Ground-state energy in 3 dimensions of matter with the Gaussian core exp(−6r²)

Identical classical particles lie in 3 dimensions at mean density 1, with the pair energy v(r) = exp(−6r²). Bound e₀, the infimum of the energy per particle e over all periodic configurations, with any cell and any number of particles in it.

Bounds are rounded outwards (lower ones down, upper ones up). Gaps come from the printed bounds, and shares of the slack are rounded so that they add up.

Write v = s + w with s ≥ 0 and ŵ ≥ 0. This Gaussian has v̂(0) = (π/6)^(3/2) = 0.3789, less than v(0) = 1, so take s = v and w = 0. Poisson summation gives
e = b + ½ Σ n s(r) + ½ Σ m ŵ(k),
where n is the mean number of partners at distance r, m ≥ 0 is the Bragg intensity at |k| > 0 (1 for each reciprocal vector of a lattice), and transforms use exp(−2πik·x). Both sums are nonnegative, as in Onsager's argument, so e₀ ≥ b = [ŵ(0) − w(0)]/2 = 0.

Crystals, with the nonzero sum taken over all shells and its tail bounded:
crystal | first two r (n) | ½ Σ n s | first two k (m) | e, at most
fcc | 1.122 (12), 1.587 (6) | 0.00312755 | 1.091 (8), 1.26 (6) | 0.00312755
ideal hcp | 1.122 (12), 1.587 (6) | 0.00312755 | 1.029 (1.5), 1.091 (2) | 0.00312755
bcc | 1.091 (8), 1.26 (6) | 0.00337972 | 1.122 (12), 1.587 (6) | 0.00337972
A15 | 1 (1.5), 1.118 (6) | 0.00388858 | 1 (1.5), 1.118 (6) | 0.00388858
simple cubic | 1 (6), 1.414 (12) | 0.007473183 | 1 (6), 1.414 (12) | 0.00747319
diamond | 0.866 (4), 1.414 (12) | 0.02225527 | 0.866 (4), 1.414 (12) | 0.02225527

The sums can't both be small. For any radial Schwartz function g, Σ n g(r) − Σ m ĝ(k) = ĝ(0) − g(0), so g ≤ s and ĝ ≥ −ŵ give Cohn and Kumar's bound e₀ ≥ b + [ĝ(0) − g(0)]/2. One shell, the same in r and k, satisfies this identity for every cubic in x = πr² times e⁻ˣ if 8x² − 42x + 35 = 0 and n = m = eˣ/((4/3)x − 1). The larger root is x = 4.211, so r = 1.1578 and n = 14.61. A cubic can thus gain at most (14.61/2)(0.0003215 + 0), which rounds up to 0.00235. With x = πr² and y = πk², the transform takes x, x², x³ times e⁻ˣ to 1.5 − y, 3.75 − 5y + y², 13.125 − 26.25y + 10.5y² − y³ times e⁻ʸ. So
g = (0.0201 + 0.00306x + 0.00325x² − 0.000926x³) e⁻ˣ has
ĝ = (0.02472375 + 0.0049975y − 0.006473y² + 0.000926y³) e⁻ʸ.
Interval arithmetic proves both inequalities for this pair, which gains 0.002311875: e₀ ≥ 0.00231.

Optimized polynomials, verified in the same way. Gaps are relative to the upper bound. The shells (uncertified) are the first with a weight over 0.001 in the relaxed optimum, the cheapest n, m ≥ 0 that obey Poisson's formula to that degree. No configuration need have them.
degree | r (n) | k (m) | lower bound | gap | seconds
3 | 1.158 (14.6) | 1.158 (14.6) | 0.002348 | 25% | 0.04
7 | 1.144 (13.5), 1.918 (33.5) | 1.144 (13.5), 1.918 (33.5) | 0.002643 | 15% | 0.07
11 | 1.142 (13.4), 1.886 (27.8) | 1.142 (13.4), 1.886 (27.8) | 0.002669 | 15% | 0.09
19 | 1.142 (13.4), 1.871 (25) | 1.142 (13.4), 1.871 (25) | 0.002678 | 14% | 0.1
31 | 1.142 (13.4), 1.871 (24.9) | 1.142 (13.4), 1.871 (24.9) | 0.00267920 | 14% | 0.2
So 0.00267920 ≤ e₀ ≤ 0.00312755.

On the fcc crystal, the slack n (s − g)/2 or m (ŵ + ĝ)/2 of the last g is shared as 10.1% at r = 1.122, 33.1% at r = 1.587, 1.1% at r = 1.944, 19.2% at k = 1.091, 31.9% at k = 1.26, 2.5% at k = 1.782 and 2.1% farther out.

With the g of degree 31, Σ n (s − g) is at most twice the gap of 0.00044835 in any configuration at least as good as the best crystal here. For r ≤ 0.9, s − g ≥ 0.0045, so a particle averages at most 0.20 partners there, where an ideal gas has 3.1.